Density-matrix conditions for a seven-site cluster with 10 bonds in the attractive Hubbard model

The seven sites have one orbital each, and the 10 bonds are 1–2–…–7, 1–5, 4–6, 4–7 and 5–7. The Hamiltonian is H = −t Σ hᵢⱼ + U Σ nᵢ↑nᵢ↓, where hᵢⱼ = Σσ (c†ᵢσ cⱼσ + h.c.) hops along a bond. Here t = −1 and U = −6, so energies are in units of |t|.

We bound E₀, the lowest energy of this finite lattice model with five electrons and any spin, by minimizing ⟨H⟩ under conditions that every two-electron density matrix obeys. The dual solutions are verified in interval arithmetic.

Bounds are rounded outwards (lower ones down, upper ones up). Gaps, gains and their percentages come from the printed numbers.

The one-electron levels are −1.817, −1.618, −1, −0.754, 0.618, 1.367 and 3.203, so five free electrons leave an open shell, with one in the orbital at −1. The best determinant found gives E₀ ≤ −15.679 and a Lanczos vector of spin 1/2 over 735 determinants gives E₀ ≤ −16.408, a correlation energy of 0.729.

Averaged over spin rotations and the four permutations of the sites that preserve H, the one- and two-electron density matrices have 245 distinct entries, which fix ⟨H⟩ and are tied by ⟨Σnᵢ⟩ = 5 and ⟨c†c(Σnᵢ − 5)⟩ = 0. Condition D asks for ⟨A†A⟩ ≥ 0 for every combination A of products cc, which gives blocks of 28 singlet and 21 triplet pairs. Alone, it lets all 10 electron pairs take the ground state of two electrons with the one-body terms divided by 4. That energy is at least −6.1217 for a singlet and −0.8588 for a triplet, so E₀ ≥ 10×(−6.1217) = −61.2170.

Q does the same for c†c†, and G for c†c less a constant, with 49 charge and 49 spin operators. T1 and T2 ask for ⟨A†A + AA†⟩ ≥ 0 with A made of ccc or of c†cc, in which three-electron terms cancel; T2 has 343 spin-½ and 147 spin-3/2 operators. Symmetry splits the blocks further.

conditions | largest block | seconds | E₀ ≥ | gap/correlation energy
DQ | 14 | 0.06 | −61.126 | 6134%
DG | 21 | 0.1 | −18.268 | 255%
DQG | 21 | 0.1 | −18.265 | 255%
DQG + T1 | 40 | 0.3 | −18.246 | 252%
DQG + T2 terms within a bond | 28 | 0.2 | −18.259 | 254%
DQG + T2 terms on any two sites | 55 | 0.3 | −18.175 | 242%
DQG + T1 + T2 | 124 | 1.8 | −18.101 | 232%
DQG at Sᶻ = ½, without the spin average | 41 | 0.7 | −16.835 | 59%

The optima found violate the missing conditions by these lowest eigenvalues, for A with a unit vector of coefficients over distinct products of spin orbitals.

optimum | Q (singlet, triplet) | G (charge, spin) | T1 (spin ½, 3/2) | T2 (spin ½, 3/2)
D | −0.67, −0.67 | −2.5, −2.8 | −1.1, −1.1 | −2.8, −2.8
DQ | imposed | −1.5, −1.5 | −0.50, −0.50 | −1.5, −1.5
DG | −0.076, ≥ 0 | imposed | −0.11, −0.032 | −0.16, −0.081
DQG | imposed | imposed | −0.054, −0.029 | −0.087, −0.057
DQG + T1 | imposed | imposed | imposed | −0.051, −0.035

A most violated T2 operator at the DQG optimum has 0%, 72% and 28% of its weight on one, two and three sites. Of the 0.164 that T1 and T2 gain together, T1 alone brings 12% and T2 within bonds 4%. Taking one block out of DQG lowers its unrounded bound by 42.477 for G's spin block, 0.087 for D's singlets, 0.034 for G's charge block, 0.011 for D's triplets and 0.004 for Q's singlets, and by under 0.001 for Q's triplets. Some of the uncertified optimal moments compare with the symmetry-averaged trial state's as follows.

moment | DQ | DQG | all five | trial state
⟨n₁⟩ | 0.507 | 0.534 | 0.487 | 0.461
⟨n₂⟩ | 0.488 | 0.461 | 0.494 | 0.414
⟨n₄⟩ | 0.866 | 1.138 | 1.078 | 1.206
⟨n₆⟩ | 0.883 | 0.597 | 0.688 | 0.626
⟨n₁↑n₁↓⟩ | 0.999 | 0.218 | 0.195 | 0.122
⟨n₂↑n₂↓⟩ | 0.962 | 0.192 | 0.209 | 0.091
⟨n₄↑n₄↓⟩ | 1.700 | 0.499 | 0.467 | 0.463
⟨n₆↑n₆↓⟩ | 1.740 | 0.261 | 0.301 | 0.250
⟨h₁₂⟩ | −0.163 | −0.504 | −0.500 | −0.574
⟨h₁₅⟩ | −0.216 | −0.827 | −0.762 | −0.880
⟨h₄₅⟩ | −0.213 | −0.558 | −0.548 | −0.784
⟨h₄₆⟩ | −0.220 | −0.477 | −0.459 | −0.468
⟨h₆₇⟩ | −0.235 | −0.246 | −0.381 | −0.277
⟨S₁·S₂⟩ | −0.010 | −0.024 | −0.025 | −0.014
⟨S₁·S₅⟩ | −0.013 | −0.039 | −0.039 | −0.034
⟨S₄·S₅⟩ | −0.012 | −0.020 | −0.023 | −0.030
⟨S₄·S₆⟩ | −0.012 | −0.019 | −0.020 | −0.013
natural occupation 2 | 1.000 | 1.482 | 1.395 | 1.455
natural occupation 3 | 1.000 | 0.721 | 0.878 | 0.765
natural occupation 4 | 0.630 | 0.629 | 0.663 | 0.646

As U varies, the first three rungs give these lower bounds.

U | best determinant | trial spin | E₀ ≤ | DQ | DG | DQG | last gap/correlation energy
−4 | −12.390 | 1/2 | −13.017 | −41.571 | −14.150 | −14.140 | 179%
1 | −7.074 | 1/2 | −7.158 | −7.300 | −7.174 | −7.171 | 15%
2 | −6.321 | 1/2 | −6.617 | −6.980 | −6.690 | −6.666 | 17%
4 | −5.387 | 1/2 | −5.918 | −6.653 | −6.193 | −6.115 | 37%
8 | −4.894 | 3/2 | −5.335 | −6.434 | −5.850 | −5.769 | 98%
16 | −4.656 | 3/2 | −5.054 | −6.314 | −5.655 | −5.578 | 132%